When does the tail 1/r³ + 1/r⁵ outside a hard core first bind in the s wave? Pointwise and averaged bounds

Take H = −∇² − g v(r) (ħ = 1, mass ½) in the continuum in three dimensions, with v(r) = 1/r³ + 1/r⁵ outside a hard core at r = 1, where the wavefunction vanishes. Bound states with ℓ = 0 appear at g = g₁, g₂, …. Write the radial function at zero energy as f/r, and bound g₁ by iterating from f₀ = 1 − 1/r². Compare the start 1 − 1/r⁴, and the case of ℓ = 1.

Bounds are rounded outwards (lower ones down, upper ones up), and Temple's parameter ρ is rounded down. Errors and gaps come from the printed numbers.

Let h = Gf be the bounded solution of −h″ = v f with h(1) = 0. G has a positive kernel and eigenvalues 1/gⱼ, so g₁ lies between the extremes of f/Gf for any positive f (Collatz–Wielandt). Put fₙ₊₁ = Gfₙ.

v f₀ = 1/r³ − 1/r⁷
f₁ = 7/15 − 1/(2r) + 1/(30r⁵)
f₀/f₁ has its minimum 1/(7/15) = 15/7 ≈ 2.1429 at r = ∞, and has its maximum, from the slopes, 2/(1/3) = 6 at r = 1. Indeed f₀ − (15/7)f₁ = z(1 − z)(15 + z + z² + z³)/14 ≥ 0, with z = 1/r.
v f₁ = 7/(15r³) − 1/(2r⁴) + 7/(15r⁵) − 1/(2r⁶) + 1/(30r⁸) + 1/(30r¹⁰)
f₂ = 2497/15120 − 7/(30r) + 1/(12r²) − 7/(180r³) + 1/(40r⁴) − 1/(1260r⁶) − 1/(2160r⁸)
f₁/f₂ has its minimum (7/15)/(2497/15120) = 7056/2497 ≈ 2.8258 at r = ∞, and has its maximum, from the slopes, (1/3)/(347/3780) = 1260/347 ≈ 3.6311 at r = 1. Indeed f₁ − (7056/2497)f₂ = z(1 − z)(11937 − 5703z + 2529z² − 2763z³ − 266z⁴ − 98z⁵ − 98z⁶)/74910 ≥ 0, with z = 1/r.
v f₂ = 2497/(15120r³) − 7/(30r⁴) + 3757/(15120r⁵) − 49/(180r⁶) + 13/(120r⁷) − 7/(180r⁸) + 61/(2520r⁹) − 19/(15120r¹¹) − 1/(2160r¹³)
f₃ = 11291117/209563200 − 2497/(30240r) + 7/(180r²) − 3757/(181440r³) + 49/(3600r⁴) − 13/(3600r⁵) + 1/(1080r⁶) − 61/(141120r⁷) + 19/(1360800r⁹) + 1/(285120r¹¹)
f₂/f₃ has its minimum (2497/15120)/(11291117/209563200) = 34608420/11291117 ≈ 3.0651 at r = ∞, and has its maximum, from the slopes, (347/3780)/(3607/129600) = 83280/25249 ≈ 3.2983 at r = 1. Then f₄ is found in the same way, but not written out.

G is symmetric, so aᵢ₊ⱼ = ∫₁^∞ v fᵢ fⱼ dr depends only on i + j, and each aₖ/aₖ₊₁ is a Rayleigh quotient above g₁.
a₀ = 1/2 − 1/4 − 1/6 + 1/8 = 5/24 ≈ 0.2083333
a₁ = 7/30 − 1/6 − 7/90 + 8/105 − 1/330 = 43/693 ≈ 0.06204906, a₀/a₁ = 1155/344 ≈ 3.357558
a₂ = 4351/226800 ≈ 0.01918430, a₁/a₂ = 154800/47861 ≈ 3.234366
a₃ ≈ 0.0059961697, a₂/a₃ ≈ 3.199426
a₄ ≈ 0.0018802004, a₃/a₄ ≈ 3.189112

Temple's inequality needs a number ρ ≤ g₂. Here Tr G = ∫₁^∞ r v (1 − 1/r) dr = 7/12 ≈ 0.58333, so g₁ ≤ a₁/a₂ ≤ 3.235 gives g₂ ≥ 1/(7/12 − 1/3.235) ≥ 3.64. Likewise Tr G² = 187/1680 ≈ 0.11131 gives g₂ ≥ 7.96. With ρ = 7.96, g₁ ≥ (ρaₖ₊₁ − aₖ)/(ρaₖ₊₂ − aₖ₊₁) if the numerator is positive, and k = 0 gives about 0.285577/0.0906580. The row for fₙ gives the extremes of fₙ₋₁/fₙ, and then Temple's lower and Rayleigh's upper bound from the unrounded moments up to a₂ₙ, each pair with its relative gap.

iterate | least ratio | greatest | gap/g₁ | Temple | Rayleigh | gap/g₁
f₁ | 2.14 | 6.00 | 121% | 3.150 | 3.235 | 2.7%
f₂ | 2.82 | 3.64 | 26% | 3.1822 | 3.1892 | 0.22%
f₃ | 3.06 | 3.30 | 7.5% | 3.18444 | 3.18508 | 0.020%
f₄ | 3.146 | 3.217 | 2.2% | 3.184641 | 3.184700 | 0.0019%

A validated node count gives 3.1846612 < g₁ < 3.1846613, and g₂ ≈ 10.43. Measured from the middle of that interval, the last step divided the least ratio's error by 3.2 and Rayleigh's by 11. Knowing g₂ ≥ 10.4 would raise Temple's bound at f₂ to 3.18455, and cut its error from 0.077% to 0.0035%.

Starting instead from f₀ = 1 − 1/r⁴:
v f₀ = 1/r³ + 1/r⁵ − 1/r⁷ − 1/r⁹
f₁ = 149/280 − 1/(2r) − 1/(12r³) + 1/(30r⁵) + 1/(56r⁷)
f₀/f₁ has its minimum 1/(149/280) = 280/149 ≈ 1.8792 at r = ∞, and has its maximum, from the slopes, 4/(11/24) = 96/11 ≈ 8.7273 at r = 1. Indeed f₀ − (280/149)f₁ = z(1 − z)(420 + 420z + 490z² + 43z³ + 15z⁴ + 15z⁵)/447 ≥ 0, with z = 1/r.
v f₁ = 149/(280r³) − 1/(2r⁴) + 149/(280r⁵) − 7/(12r⁶) − 1/(20r⁸) + 43/(840r¹⁰) + 1/(56r¹²)
f₂ = 131459/665280 − 149/(560r) + 1/(12r²) − 149/(3360r³) + 7/(240r⁴) + 1/(840r⁶) − 43/(60480r⁸) − 1/(6160r¹⁰)
f₁/f₂ has its minimum (149/280)/(131459/665280) = 354024/131459 ≈ 2.6930 at r = ∞, and has its maximum, from the slopes, (11/24)/(38567/332640) = 152460/38567 ≈ 3.9531 at r = 1. Indeed f₁ − (354024/131459)f₂ = z(1 − z)(23911584 − 870096z + 3115168z² − 5558420z³ − 1877568z⁴ − 2231592z⁵ − 259707z⁶ − 48276z⁷ − 48276z⁸)/110425560 ≥ 0, with z = 1/r.
a₀ = 1/2 + 1/4 − 1/3 − 1/4 + 1/10 + 1/12 = 7/20 = 0.35
a₁ = 833681/8648640 ≈ 0.09639446, a₀/a₁ = 3027024/833681 ≈ 3.630914
a₂ = 3621799/124185600 ≈ 0.02916440, a₁/a₂ ≈ 3.305209
So a₁/a₂ gives g₁ ≤ 3.31, an error of 3.9% instead of 1.6%, and f₁/f₂ lies between 2.69 and 3.96, a gap of 40% instead of 26%.

For ℓ = 1, the radial function is f/r², −h″ + 2h′/r = v f with h(1) = 0, and aᵢ₊ⱼ = ∫₁^∞ v fᵢ fⱼ dr/r². From f₀ = 1 − 1/r²:
v f₀ = 1/r³ − 1/r⁷
f₁ = 9/40 − 1/(4r) + 1/(40r⁵)
f₀/f₁ has its minimum 1/(9/40) = 40/9 ≈ 4.4444 at r = ∞, and has its maximum, from the slopes, 2/(1/8) = 16 at r = 1. Indeed f₀ − (40/9)f₁ = z(1 − z)(10 + z + z² + z³)/9 ≥ 0, with z = 1/r.
v f₁ = 9/(40r³) − 1/(4r⁴) + 9/(40r⁵) − 1/(4r⁶) + 1/(40r⁸) + 1/(40r¹⁰)
f₂ = 23663/665280 − 9/(160r) + 1/(40r²) − 1/(80r³) + 1/(112r⁴) − 1/(2160r⁶) − 1/(3520r⁸)
f₁/f₂ has its minimum (9/40)/(23663/665280) = 149688/23663 ≈ 6.3258 at r = ∞, and has its maximum, from the slopes, (1/8)/(1451/110880) = 13860/1451 ≈ 9.5520 at r = 1. Indeed f₁ − (149688/23663)f₂ = z(1 − z)(100168 − 49520z + 25324z² − 28136z³ − 4473z⁴ − 1701z⁵ − 1701z⁶)/946520 ≥ 0, with z = 1/r.
a₀ = 1/4 − 1/6 − 1/8 + 1/10 = 7/120 ≈ 0.05833333
a₁ = 9/160 − 1/20 − 9/320 + 11/360 − 1/520 = 253/37440 ≈ 0.006757479, a₀/a₁ = 2184/253 ≈ 8.632411
a₂ = 1609/1971200 ≈ 0.0008162541, a₁/a₂ = 1558480/188253 ≈ 8.278646
a₃ ≈ 0.0001001276799, a₂/a₃ ≈ 8.152132
a₄ ≈ 0.00001235573011, a₃/a₄ ≈ 8.103744
Tr G² = 2651/136080 ≈ 0.019481 and g₁ ≤ a₁/a₂ ≤ 8.279 allow ρ = 14.2. Temple's quotient at f₂ is about 0.000605559/0.0000753237, so the moments give 8.039 ≤ g₁ ≤ 8.104, while f₁/f₂ lies between 6.32 and 9.56. These gaps are 0.81% and 40% of the node count's g₁ ≈ 8.072.